⁴⁹Ca in the f7/2–p3/2–p1/2–f5/2 shell model with a surface delta force, spin 3/2

⁴⁹Ca is modelled as nine neutrons outside an inert ⁴⁰Ca core, in the finite basis of the orbits 0f7/2, 1p3/2, 1p1/2 and 0f5/2 at ε = 0, 2.1, 4 and 6.5 MeV. They interact only through the surface delta force −4πA δ(Ω₁₂), with all radial integrals set to 1 and A = 0.4 MeV. Bound E, the lowest of the 1,484 levels with spin I = 3/2.

Bounds are rounded outwards (lower ones down, upper ones up). Gaps come from the printed numbers, and each set of other percentages is rounded to sum to 100%, counting any unlisted rest.

Some diagonal elements of the interaction V, in MeV:
f7/2–f7/2, J = 0, 2, 4, 6: −1.60, −0.38, −0.19, −0.09
f7/2–p3/2, J = 2…5: −0.82, 0, −0.25, 0
f7/2–p1/2, J = 3, 4: 0, −0.36
p3/2–p3/2, J = 0, 2: −0.80, −0.16
p3/2–p1/2, J = 1, 2: 0, −0.32
p1/2–p1/2, J = 0: −0.40
Between J = 0 pairs in f7/2, p3/2, p1/2, f5/2, V ≈ [−1.60, −1.13, −0.80, −1.39; −1.13, −0.80, −0.57, −0.98; −0.80, −0.57, −0.40, −0.69; −1.39, −0.98, −0.69, −1.20].

Average over all determinants of (f7/2)⁸ (p3/2)¹. Pair counts times means of the unrounded V are 28·(−0.2286) for f7/2–f7/2 and 8·(−0.2000) for f7/2–p3/2. With Σε = 2.1, this centroid, taken without regard to spin, is −5.90.

H is the sum over 36 pairs of V + (ε₁ + ε₂)/8, whose lowest eigenvalues are at least −3.417 (J = 0), −2.078 (J = 2), −1.006 (J = 4) and −0.207 (J = 6). So E ≥ 36·(−3.417) ≥ −123.02. By Sasaki's bound one pair state holds at most (9 − 1)/2 = 4 pairs, so filling the multiplets gives E ≥ 4·(−3.417) + 20·(−2.078) + 12·(−1.006) ≥ −67.30.

Minimizing ⟨H⟩ over two-body density matrices that obey necessary conditions gives a lower bound. Coupled to good angular momentum, the matrix has 94 entries, with ⟨I²⟩ = 15/4 (which fixes the spin only on average). D, Q and G require ⟨O†O⟩ ≥ 0 for O = aa, a†a† and a†a, and T1 and T2 require ⟨O†O + OO†⟩ ≥ 0 for a†a†a† and a†a†a, in blocks labelled by the rank of O. Where a row's optimum clearly violates a block not yet imposed, one is named.
conditions | blocks, largest size | E ≥ | gap | violated eigenvalue | time
D | 7, 8 | −66.31 | 1483% | G(1): −3.1 | 40 ms
DQ | 14, 8 | −66.31 | 1483% | G(1): −3.1 | 70 ms
DG | 15, 13 | −8.08 | 28% | Q(0): −0.25 | 90 ms
DQG | 22, 13 | −7.85 | 22% | T1(3/2): −0.053 | 90 ms
+T1 | 31, 28 | −7.66 | 17% | T2(3/2): −0.013 | 0.3 s
+T2 | 41, 89 | −7.49 | 13% | – | 2 s
From above, diagonalization (14,876 states, 0.9 s) gives −6.98. So −7.49 ≤ E ≤ −6.98 MeV, with the lower bound from the +T2 row, whose own certificate isn't printed. Gaps to that upper bound are shares of 4.00 MeV, the depth of V's lowest eigenvalue.

In the trial state, the DQG certificate's squares make up its gap of 0.87 MeV (G 83%, D 12%, Q 5%). Of its 8 G blocks, these matter most. Listed, from unrounded values, are the lowest eigenvalue at the DQ optimum, the MeV lost if the block is dropped, its squares' value in the trial state, and the main transitions in its leading square.
block | eigenvalue | loss | value | transitions
(1) | −3.13 | 2.9 | 0.16 | 42% f5/2→f7/2, 28% f5/2→f5/2, 8% f7/2→f7/2
(3) | −3.07 | 1.7 | 0.29 | 27% f7/2→f7/2, 20% p1/2→f7/2, 19% p3/2→f7/2
(2) | −3.10 | 0.34 | 0.16 | 42% f5/2→f7/2, 22% f5/2→p3/2, 12% p3/2→f7/2
(4) | −1.90 | 0.16 | 0.06 | 66% f5/2→f7/2, 19% f5/2→p3/2, 10% p1/2→f7/2
(5) | −1.88 | 0.014 | 0.03 | 64% f7/2→f7/2, 21% f5/2→f5/2, 10% p3/2→f7/2

The orbits' occupations (uncertified), and the number of pairs in the fullest J = 0 state:
optimum | f7/2 | p3/2 | p1/2 | f5/2 | pairs
DQ | 3.98 | 1.76 | 0.89 | 2.37 | 20.79
DQG | 7.48 | 1.28 | 0.10 | 0.15 | 1.29
+T1 | 7.37 | 1.38 | 0.11 | 0.13 | 1.35
+T2 | 7.36 | 1.40 | 0.11 | 0.13 | 1.36
diagonalization | 7.69 | 1.17 | 0.07 | 0.08 | 1.07

The lowest level of each of these spins, with the same H, has these two lower bounds and upper bound:
I | DQG | +T2 | E ≤
1/2 | −7.97 | −7.61 | −5.12
3/2 | −7.85 | −7.49 | −6.98
5/2 | −7.60 | −7.18 | −4.99
7/2 | −7.23 | −6.71 | −5.39
9/2 | −6.72 | −6.05 | −4.21
11/2 | −6.09 | −5.23 | −4.18
13/2 | −5.32 | −4.23 | −2.07
These figures can't order I = 1/2 or 5/2 against I = 3/2. Above the I = 3/2 level, I = 7/2 lies at 0.27 to 2.10, I = 9/2 lies at 0.93 to 3.28 and I = 11/2 lies at 1.75 to 3.31 MeV, and I = 13/2 lies above it too.